A particle in a polyiamond of 19 triangles

·· ·· ▲A ▼B ▲C ▼D ▲E ▼F
▼G ▲H ▼I ▲J ▼K ▲L ▼M ··
▲N ▼O ▲P ▼Q ▲R ▼S ·· ··

These equilateral triangles of side 1 are joined along their common edges. Bound the lowest eigenvalue λ₁ of the continuum −∇² with hard walls. How much must be known about the higher levels?

Bounds are rounded outwards (lower ones down, upper ones up), and the tabulated levels μ are rounded down and Ritz values up. Gaps come from the printed bounds.

The area is 19√3/4, so Faber–Krahn gives λ₁ ≥ 2.208. Along the three lattice directions, chord lengths ℓ are at most (4, 3, 3) in I, J, K and L; (3, 3, 3) in A, B, C, Q, R and S; (4, 3, 2) in H and M. Each chord costs at least π²/ℓ², |∇ψ|² is 2/3 of the three squared derivatives' sum, and no triangle, listed or not, has a smaller Σ1/ℓ² than the first, so λ₁ ≥ (2π²/3)(1/16 + 1/9 + 1/9) ≥ 1.873.

Crouzeix–Raviart functions are linear on each triangle and match only at edge midpoints. Their lowest level μ obeys μu = 16u − 4s, where s sums u over the other edges of an edge's two triangles. By Collatz–Wielandt, the largest s/u for any positive u on the 22 inner edges bounds μ from below:

edge | u | s | s/u ≤
AB | 26 | 48 + 38 = 86 | 3.308
AI | 48 | 26 + 58 + 77 = 161 | 3.355
BC | 38 | 26 + 37 + 66 = 129 | 3.395
CD | 37 | 38 + 66 + 21 = 125 | 3.379
CK | 66 | 38 + 37 + 83 + 66 = 224 | 3.394
DE | 21 | 37 + 13 + 21 = 71 | 3.381
EF | 13 | 21 + 21 = 42 | 3.231
EM | 21 | 21 + 13 + 37 = 71 | 3.381
GH | 30 | 58 + 42 = 100 | 3.334
HI | 58 | 48 + 30 + 42 + 77 = 197 | 3.397
HO | 42 | 30 + 58 + 22 + 32 = 142 | 3.381
IJ | 77 | 48 + 58 + 83 + 72 = 261 | 3.390
JK | 83 | 66 + 77 + 72 + 66 = 281 | 3.386
JQ | 72 | 77 + 83 + 43 + 41 = 244 | 3.389
KL | 66 | 66 + 83 + 37 + 38 = 224 | 3.394
LM | 37 | 21 + 66 + 38 = 125 | 3.379
LS | 38 | 66 + 37 + 24 = 127 | 3.343
NO | 22 | 42 + 32 = 74 | 3.364
OP | 32 | 42 + 22 + 43 = 107 | 3.344
PQ | 43 | 72 + 32 + 41 = 145 | 3.373
QR | 41 | 72 + 43 + 24 = 139 | 3.391
RS | 24 | 38 + 41 = 79 | 3.292

So μ ≥ 16 − 4×197/58 = 70/29, from HI. Liu's bound 1/λ₁ ≤ 1/μ + (0.1893h)² allows for what such functions miss on triangles of side h. With h = 1 it gives λ₁ ≥ 2.221. From above, take a continuous piecewise linear ψ with these values on the lattice with h = 1/2, where dots lie on the wall:

             ·   ·   ·   ·   ·   ·   ·
           ·   6   8   7   5   2   ·
 ·   ·   ·   8  13  13  10   5   ·
   ·   3   8  14  16  13   7   ·
     ·   6  11  14  13   8   ·
   ·   2   5   8   8   6   ·
 ·   ·   ·   ·   ·   ·   ·

With Σψ² = 2227 and Σψψ′ = 5591 over neighbouring pairs, λ₁ ≤ 32(6681 − 5591)/(6681 + 5591) ≤ 2.843. On finer meshes, the same two methods give:

h | edges | μ | lower | upper | gap/upper | time
1/2 | 101 | 2.6265 | 2.566 | 2.834 | 9.5% | 10 ms
1/4 | 430 | 2.671 | 2.655 | 2.731 | 2.8% | 20 ms
1/8 | 1772 | 2.6854 | 2.681 | 2.703 | 0.81% | 40 ms
1/16 | 7192 | 2.68962 | 2.6886 | 2.6947 | 0.23% | 0.4 s (also bounding λ₂ to λ₅)

The finest mesh also proves λ₂ ≥ ρ = 5.53. For a normalized trial state u of energy Λ < ρ and a field σ with div σ = −Λu, let η² = ∫|σ − ∇u|². Lehmann–Goerisch gives 1/λ₁ ≤ 1/Λ + ρη²/(Λ²(ρ − Λ)).

degree | triangles | η² | lower | upper Λ | gap/upper | time
2 | 76 | 0.0070 | 2.683 | 2.6972 | 0.53% | 10 ms
4 | 76 | 0.00103 | 2.6902 | 2.6923 | 0.078% | 20 ms
2 | 116, graded | 0.00192 | 2.6896 | 2.693431 | 0.14% | 20 ms
4 | 156, graded | 5.84×10⁻⁶ | 2.691564 | 2.6915763 | 0.00046% | 30 ms

Keep degree 4 without grading, whose lowest Ritz values are 2.6923, 5.549, 7.877 and 8.928. With n states, ρ must bound level n + 1 and exceed the n-th of these.

n | source of ρ | ρ | λ₁ ≥ | gap/2.6923
1 | two equal discs (Krahn–Szegő) | 4.41 | 2.6895 | 0.10%
1 | h = 1/2 | 5.04 | 2.6900 | 0.085%
1 | h = 1/4 | 5.40 | 2.6901 | 0.082%
1 | h = 1/16 | 5.53 | 2.6902 | 0.078%
2 | h = 1/16 | 7.85 | 2.6906 | 0.063%
4 | h = 1/16 | 12.7 | 2.6909 | 0.052%